First stop band for sound in a laminate of three layers

Longitudinal waves cross an infinite laminate of period 1, obeying −(p u′)′ = λ w u with λ = (2πν)². Its layers have thicknesses d = 0.3, 0.2 and 0.5, moduli p = 50, 20 and 10, and densities w = 8, 1.5 and 12. Bound the frequencies ν₁ and ν₂ at the edges of the first gap.

Bounds are rounded outwards (lower ones down, upper ones up). Percentages come from the printed numbers, and those after “at least” are rounded down.

The edges are the two lowest antiperiodic eigenvalues λⱼ = 1/xⱼ, and by Hadamard's theorem the period's transfer matrix has (2 + tr T)/4 = Π(1 − λxⱼ). A layer with r = d/p, m = wd and φ² = λrm multiplies (u, pu′) by [[cos φ, r sin φ/φ], [−λm sin φ/φ, cos φ]]. The running product T is a power series with exact rational coefficients, shown here cut short and rounded:

through layer | r | m | T₁₁ | T₁₂ | T₂₁ | T₂₂
1 | 0.006 | 2.4 | 1 − 0.0072λ + 8.6400×10⁻⁶λ² | 0.006 − 0.0000144λ | −2.4λ + 0.00576λ² | 1 − 0.0072λ + 8.6400×10⁻⁶λ²
2 | 0.01 | 0.3 | 1 − 0.0327λ + 8.9415×10⁻⁵λ² | 0.016 − 0.0001004λ | −2.7λ + 0.01167λ² | 1 − 0.0105λ + 2.5035×10⁻⁵λ²
3 | 0.05 | 6 | 1 − 0.3177λ + 0.016078λ² | 0.066 − 0.0055254λ | −8.7λ + 0.91287λ² | 1 − 0.2565λ + 0.010752λ²

The full, unrounded product has
(2 + tr T)/4 ≈ 1 − 0.14355 λ + 0.00670759 λ² − 0.000122161 λ³ + 1.17188×10⁻⁶ λ⁴ − 6.92362×10⁻⁹ λ⁵ + …

The xⱼ are the Green's operator's eigenvalues, all positive, and Newton's identities give its traces sₙ = Σ xⱼⁿ:
s₁ = Σr Σm/4 = 0.066×8.7/4 = 0.14355
s₂ ≈ 0.14355 s₁ − 0.00670759 × 2 ≈ 0.00719142
s₃ ≈ 0.14355 s₂ − 0.00670759 s₁ + 0.000122161 × 3 ≈ 0.000435937
s₄ ≈ 0.14355 s₃ − 0.00670759 s₂ + 0.000122161 s₁ − 1.17188×10⁻⁶ × 4 ≈ 2.71904×10⁻⁵
s₅ ≈ 0.14355 s₄ − 0.00670759 s₃ + 0.000122161 s₂ − 1.17188×10⁻⁶ s₁ + 6.92362×10⁻⁹ × 5 ≈ 1.72400×10⁻⁶

Since x₁ ≤ s₁, ν₁ ≥ 0.420 (Lyapunov, Krein). The ratio sₙ/sₙ₋₁ bounds x₁ from below, being a weighted mean of the xⱼ. Likewise the roots of (s₃ − xs₂)(s₅ − xs₄) = (s₄ − xs₃)² are Ritz values, and bound x₁ and x₂ from below. From these s₂ to s₅, x² − 0.099100x + 0.0022264 ≈ 0, so x₁ ≥ 0.064676 and x₂ ≥ 0.0344. Each leaves less of s₅ for the other: x₁⁵ + x₂⁵ ≤ s₅, with x₂ ≤ x₁, gives x₁ ≤ 0.069960 and x₂ ≤ 0.0569. The exact traces confirm all four. Without rounding, in terms of ν = 1/(2π√x), and ending at other traces, against a true gap of about 0.09596 (uncertified, from the roots of 2 + tr T):

last trace | ν₁ | ν₂ | share of the gap proved
1 | ≥ 0.420 | ≥ 0.594 | none
2 | [0.546, 0.712] | ≥ 0.649 | none
3 | [0.577, 0.647] | ≥ 0.651 | 4.17%
4 | [0.592, 0.636] | [0.657, 1.771] | 21.9%
5 | [0.601, 0.626] | [0.667, 0.858] | 42.7%
6 | [0.6104, 0.6156] | [0.692, 0.727] | 79.6%
7 | [0.61248, 0.61308] | [0.7058, 0.7111] | 96.6%
8 | [0.612715, 0.612778] | [0.70828, 0.70904] | 99.5%
9 | [0.6127396, 0.6127464] | [0.70864, 0.70876] | 99.9%

Nine traces take 11 ms and forbid 0.6127464 < ν < 0.70864, a band 15% as wide as its central frequency. By their upper bounds, the two edges supply at least 46% and 35% of s₁, and 70% and 29% of s₃. The travel time is Σ√(rm) ≈ 0.120 + 0.0548 + 0.548, so Bragg's condition gives ν ≈ 0.692, inside the gap.